Weighted clusters for the spin-1 bilinear-biquadratic model on a bond-depleted simple cubic lattice, J = (0.5, 0.5, 1), b = 0.2

Spins 1 sit on an infinite simple cubic lattice with 1/12 of its bonds removed. Its 3D cell has four sites (A1, A2, B1, B2), and B2(−1,0,0) is B2 shifted by (−1,0,0) cells. Each cell's eleven bonds form three symmetry classes:
class 1, J₁ = 0.5: A1–B2, A1–B2(−1,0,0), A1–B2(0,−1,0), A1–B2(−1,−1,0), A2–B1, A2–B1(1,0,0), A2–B1(0,1,0), A2–B1(1,1,0) (making sheets)
class 2, J₂ = 0.5: A1–A2(0,0,1) (making dimers)
class 3, J₃ = 1: A1–B1, A2–B2 (making dimers)
H = Σ J [Sᵢ·Sⱼ + b (Sᵢ·Sⱼ)²] counts each bond once, with b = 0.2 and ħ = 1. Bound the ground-state energy per site, e.

Bounds are rounded outwards (lower ones down, upper ones up). Unless stated otherwise, gaps and percentages come from the printed numbers.

Let c₁, c₂, c₃ be the means of ⟨S·S⟩ over each class and q₁, q₂, q₃ those of ⟨(S·S)²⟩ over each class. Then e = c₁ + 0.125 c₂ + 0.5 c₃ + 0.2 q₁ + 0.025 q₂ + 0.1 q₃. One bond has S·S = −2, −1, 1 at total spin 0, 1, 2, with levels −0.6, −0.4, 0.6 in classes 1 and 2; −1.2, −0.8, 1.2 in class 3. Term by term, e ≥ −(9/4) × 0.6 − (1/2) × 1.2 = −1.9500.

Any state bounds e from above. These repeat a unit along the given cell vectors, perhaps with commuting or disjoint gates on top, so that interval arithmetic can evaluate them on the infinite lattice.
optimized unit | repeated by | e ≤
eight unentangled spins | (1,1,2) (1,0,0) (0,1,0) | −0.975 + 10⁻⁶
two 8-site clusters | (1,1,0) (1,−1,0) (0,1,2) | −1.0826
two 8-site clusters joined by four 3-site and two 2-site gates | (1,1,0) (1,−1,0) (0,1,2) | −1.1066

For Anderson's cluster bound, spread one cell's total couplings, 4 for c₁, 0.5 for c₂, 2 for c₃, 0.8 for q₁, 0.1 for q₂ and 0.4 for q₃, over the matching terms in a cluster, to make an operator W. Averaged over its symmetry copies, ⟨W⟩ = 4e in the ground state, so e ≥ λ/4 for its lowest eigenvalue λ. The weights can be tuned, and other terms added with weights that cancel over equivalent places, since neither changes that average. These are five of 25 clusters tried with tuned weights, each the best trade-off of bound and simplicity in its size range, except IV, picked as a weaker contrast:
I, A1 with four of its six neighbours: A1, A2(0,0,1), B1, B2(−1,0,0), B2(0,−1,0)
II, A1 with five of its six neighbours: A1, A2(0,0,1), B1, B2(−1,0,0), B2(0,−1,0), B2(−1,−1,0)
III, A1 with its six neighbours and one further site: A1, A2(0,0,1), B1, B2(−1,0,0), B2(0,−1,0), B2(−1,−1,0), B2, A2(−1,−1,0)
IV, a hexagon with two of its 22 neighbours: A1, B2, A1(1,1,0), A2(1,1,1), B1(1,1,1), A2(0,0,1), A2, A1(1,1,1)
V, A1 with its six neighbours and three further sites: A1, A2(0,0,1), B1, B2(−1,0,0), B2(0,−1,0), B2(−1,−1,0), B2, A2(−1,−1,0), A1(−1,0,0), A1(0,−1,0)

The table has certified lower bounds on e, with the number of free weights in brackets. The gap is from a row's best bound to the best trial state's energy, relative to 1.5399, that state's depth below the infinite-temperature energy 13/30.
cluster | sites | bonds by class | equal weights | tuned weights | added pair terms | added four-site terms | gap | seconds
I | 5 | 2+1+1 | −1.3468 | none free | none free | none free | 16% | <0.1
II | 6 | 3+1+1 | −1.2669 | −1.2669 (2) | −1.2669 (6) | −1.2669 (12) | 10% | <0.1
III | 8 | 5+1+2 | −1.2721 | −1.2211 (8) | −1.2153 (20) | −1.2151 (62) | 7.0% | 3
IV | 8 | 4+2+2 | −1.3970 | none free | none free | none free | 19% | <0.1
V | 10 | 9+1+2 | −1.2998 | −1.2201 (12) | −1.2141 (30) | not run | 7.0% | 39
On V, tuned weights close 41% of the gap from −1.2998 and added pair terms 3.1%. The 6 sites of II beat the 8 of IV by 0.1301.

Number the sites of III from 1 to 8. Each row's terms share its weight evenly.
for | terms | equal weight | mean in a ground state of that W | tuned weight
c₁ | 1–4, 1–5 | 1.6 | −1.161 | 1.92
c₁ | 1–6 | 0.8 | −1.087 | 1.01
c₁ | 1–7 | 0.8 | −1.161 | 0.96
c₁ | 3–8 | 0.8 | −1.403 | 0.11
c₂ | 1–2 | 0.5 | −1.030 | 0.5
c₃ | 1–3 | 1 | −1.175 | 1.77
c₃ | 6–8 | 1 | −1.492 | 0.23
q₁ | 1–4, 1–5 | 0.32 | 2.129 | 0.37
q₁ | 1–6 | 0.16 | 2.039 | 0.19
q₁ | 1–7 | 0.16 | 2.129 | 0.18
q₁ | 3–8 | 0.16 | 2.394 | 0.06
q₂ | 1–2 | 0.1 | 2.005 | 0.1
q₃ | 1–3 | 0.2 | 2.129 | 0.32
q₃ | 6–8 | 0.2 | 2.567 | 0.08
Equal weights let c₁ be −1.403 on 3–8 but −1.087 on the equivalent 1–6. Tuning gives these two terms the weights 0.11 and 1.0, and both means become −1.133 in a mixture of the tuned W's lowest states. For total Sᶻ = 2, 3, 4, 5, 6, W's lowest levels are −4.8841, −4.8841, −4.8841, −4.7480, −4.3141, and no other sector goes below the least of them. With these rounded weights, interval Cholesky factorization proves W ≥ −4.8841, so e ≥ −1.2211.

That optimum still tells apart operators that the lattice makes equivalent. Added terms equalize the sets (a), (b) and (c) in turn, each the best of up to four tried, using four of the twelve further free weights.
set | added terms | mean just before its turn | weight
(a) | S·S on 4–6, 5–6 | 0.981 | −0.505
(a) | S·S on 4–7, 5–7 | 0.999 | 0.505
(b) | S·S on 4–5 | 0.999 | 0.253
(b) | S·S on 6–7 | 0.966 | −0.253
(c) | S·S on 2–4, 2–5 | 0.984 | 0.356
(c) | S·S on 2–6 | 0.965 | −0.534
(c) | S·S on 2–7 | 0.984 | 0.178
The 14 earlier weights are now 1.828, 1.114, 0.914, 0.144, 0.5, 1.495, 0.505, 0.325, 0.245, 0.162, 0.068, 0.1, 0.247, 0.153. With this rounding, W ≥ −4.8651, so e ≥ −1.2163, a gain of 0.0048. With unrounded weights, the three steps bring 29%, 43% and 28% of the gain. The table's −1.2153 comes from a separate certificate, with all 20 free weights tuned to seven decimals.

The best lower bound is the table's entry for V with added pair terms, whose certificate isn't printed. So −1.2141 ≤ e ≤ −1.1066, which is 0.1316 to 0.2391 below the unentangled state's −0.975.
uncertified mean | optimum of cluster V | best trial state | difference × coefficient in e
c₁ | −1.1376 | −1.0281 | 0.1095
c₂ | −1.0116 | −0.9575 | 0.0068
c₃ | −1.3120 | −1.2767 | 0.0177
q₁ | 2.1181 | 2.0148 | −0.0207
q₂ | 1.9914 | 1.9511 | −0.0010
q₃ | 2.3259 | 2.2770 | −0.0049
The last column adds up to 0.1074, which differs from cluster V's gap of 0.1075 owing to rounding.

Retuning cluster III, without added terms, at other values of b gives these bounds, beside some of its uncertified means:
b | e ≥ | q₁ | q₂ | q₃
−0.4 | −3.4070 | 2.16 | 1.97 | 2.64
−0.2 | −2.6661 | 2.15 | 1.97 | 2.57
0 | −1.9359 | 2.13 | 1.97 | 2.48
0.4 | −0.5280 | 2.06 | 1.94 | 2.19
0.6 | 0.1148 | 1.64 | 1.70 | 1.44
1 | 0.9713 | 1.19 | 1.25 | 1.09
Used as a trial state at another b, the original ground state has energy e + (q₁ + 0.125 q₂ + 0.5 q₃)(b − 0.2), which can't be below that row's bound. Since e ≤ −1.1066, b = 0.6 gives q₁ + 0.125 q₂ + 0.5 q₃ ≥ (0.1148 + 1.1066)/0.4 ≥ 3.053 and b = −0.4 gives q₁ + 0.125 q₂ + 0.5 q₃ ≤ (−3.4070 + 1.1066)/(−0.6) ≤ 3.834.